Critical couplings of the tail ln(r)/r³ outside a hard core, from Birman–Schwinger traces

In the continuum in three dimensions, H = −∇² − g v(r) (ħ = 1, mass ½), with v(r) = ln(r)/r³ outside a hard core at r = 1, where the wavefunction vanishes. Bound states with ℓ = 0 appear at couplings g₁ < g₂ < …. Bound the first two from the sums Tₙ = Σⱼ gⱼ⁻ⁿ, then repeat for ℓ = 1 and for ℓ = 2.

Bounds are rounded outwards (lower ones down, upper ones up). Percentages come from the printed numbers.

At zero energy the decaying radial function is f/r, with f″ = −g v f and f(∞) = 1. It fits the core when the Jost function D(g) = f(1) vanishes. In f = Σ(−g)ⁿfₙ, with f₀ = 1, the step from v fₙ to fₙ₊₁ turns r^(−p) into r^(2−p)/((p − 2)(p − 1)). Logarithms follow by differentiating in p. With D = Σ(−g)ⁿdₙ:

v f₀ = ln(r)/r³
f₁ = 3/(4r) + ln(r)/(2r)
d₁ = 3/4 = 0.75
v f₁ = 3 ln(r)/(4r⁴) + ln²(r)/(2r⁴)
f₂ = 83/(432r²) + 19 ln(r)/(72r²) + ln²(r)/(12r²)
d₂ = 83/432 ≈ 0.1921296
v f₂ = 83 ln(r)/(432r⁵) + 19 ln²(r)/(72r⁵) + ln³(r)/(12r⁵)
f₃ = 1031/(41472r³) + 181 ln(r)/(3456r³) + 59 ln²(r)/(1728r³) + ln³(r)/(144r³)
d₃ = 1031/41472 ≈ 0.02486015
d₄ = 335219/172800000, d₅ ≈ 0.0001012114, d₆ ≈ 3.778427×10⁻⁶

Decimals are shown rounded, and later steps use unrounded values. D is the determinant Π(1 − g/gⱼ) of a positive kernel, so T₁ = d₁, T₂ = d₁T₁ − 2d₂, and so on by Newton's identities:

T₂ = 9/16 − 83/216 = 77/432 ≈ 0.1782407
T₃ = 77/576 − 83/576 + 1031/13824 = 887/13824 ≈ 0.06416377
T₄ = 887/18432 − 6391/186624 + 1031/55296 − 335219/43200000 ≈ 0.02476291
T₅ ≈ 0.009726628, T₆ ≈ 0.003839867

Positivity means Tₙ^(−1/n) < g₁ < Tₙ₋₁/Tₙ. By Bonferroni's inequalities, the first zero of D cut off at order n is a lower bound for odd n and an upper one for even n. A validated node count gives 2.527471 < g₁ < 2.527472, and brackets give each printed bound's relative error, from the middle of that interval.

n | Tₙ^(−1/n) | Tₙ₋₁/Tₙ | zero at order n
1 | 1.33 (47%) | none | 1.33 (47%)
2 | 2.36 (6.6%) | 4.21 (67%) | none
3 | 2.497 (1.2%) | 2.78 (10%) | 2.25 (11%)
4 | 2.5208 (0.26%) | 2.592 (2.6%) | 2.605 (3.1%)
5 | 2.5258 (0.066%) | 2.546 (0.73%) | 2.5213 (0.24%)
6 | 2.52705 (0.017%) | 2.5331 (0.22%) | 2.52792 (0.018%)

Four traces also define a 2×2 Ritz problem, (T₁ − gT₂)(T₃ − gT₄) = (T₂ − gT₃)², or g² − 24.04415g + 55.10347 = 0. Its roots G₁ ≈ 2.5655 and G₂ ≈ 21.479 give g₁ ≤ 2.566, 1.7 times closer than T₃/T₄, and g₂ ≤ 21.5. Taking G₂⁻⁴ ≈ 4.70×10⁻⁶ out of T₄ raises that trace's bound from 2.52086 to g₁ ≥ 2.52098, which removes 1.8% of its error. Taking G₁⁻² ≈ 0.15193 out of T₂ gives g₂ ≥ 6.16, which is 23% below the node count's g₂ ≈ 8.0112.

For ℓ = 1, the divisor is (p − 2)(p + 1):
v f₀ = ln(r)/r³
f₁ = 5/(16r) + ln(r)/(4r)
d₁ = 5/16 = 0.3125
v f₁ = 5 ln(r)/(16r⁴) + ln²(r)/(4r⁴)
f₂ = 331/(8000r²) + 53 ln(r)/(800r²) + ln²(r)/(40r²)
d₂ = 331/8000 = 0.041375
v f₂ = 331 ln(r)/(8000r⁵) + 53 ln²(r)/(800r⁵) + ln³(r)/(40r⁵)
f₃ = 8189/(2592000r³) + 3283 ln(r)/(432000r³) + 83 ln²(r)/(14400r³) + ln³(r)/(720r³)
d₃ = 8189/2592000 ≈ 0.003159336
d₄ ≈ 0.0001591373
T₂ = 25/256 − 331/4000 = 477/32000 = 0.01490625
T₃ = 477/102400 − 331/25600 + 8189/864000 = 16679/13824000 ≈ 0.001206525
T₄ ≈ 0.0003770390 − 0.0006167461 + 0.0009872926 − 0.0006365491 ≈ 0.0001110364
Then g² − 83.80754g + 776.4085 = 0, so 9.74 ≤ g₁ ≤ 10.61 and, from T₃, 13.9 ≤ g₂ ≤ 73.3.

For ℓ = 2, the divisor is (p − 2)(p + 3):
v f₀ = ln(r)/r³
f₁ = 7/(36r) + ln(r)/(6r)
d₁ = 7/36 ≈ 0.1944444
v f₁ = 7 ln(r)/(36r⁴) + ln²(r)/(6r⁴)
f₂ = 281/(16464r²) + 103 ln(r)/(3528r²) + ln²(r)/(84r²)
d₂ = 281/16464 ≈ 0.01706754
d₃ = 620341/682795008, d₄ ≈ 0.00003321959
T₂ = 49/1296 − 281/8232 = 1633/444528 ≈ 0.003673559
T₃ = 1633/2286144 − 281/84672 + 620341/227598336 = 248285/2048385024 ≈ 0.0001212101
T₄ ≈ 0.000023568635 − 0.000062698626 + 0.000176658967 − 0.000132878348 ≈ 4.650628×10⁻⁶
Then g² − 191.8591g + 4210.550 = 0, so 21.5 ≤ g₁ ≤ 25.3 and, from T₄, 25.9 ≤ g₂ ≤ 167.

In these two cases node counts give g₁ ≈ 9.9392 and 22.597, and g₂ ≈ 19.253 and 35.704, so g₂/g₁ goes from 3.17 to 1.94 and 1.58. Bargmann's 1/T₁ now falls short of g₁ by 68% and 77%, and T₂^(−1/2) by 18% and 27%. These intervals don't order the second ℓ = 0 level and the first ℓ = 2 level, which the node count puts at g ≈ 8.0112 and 22.597.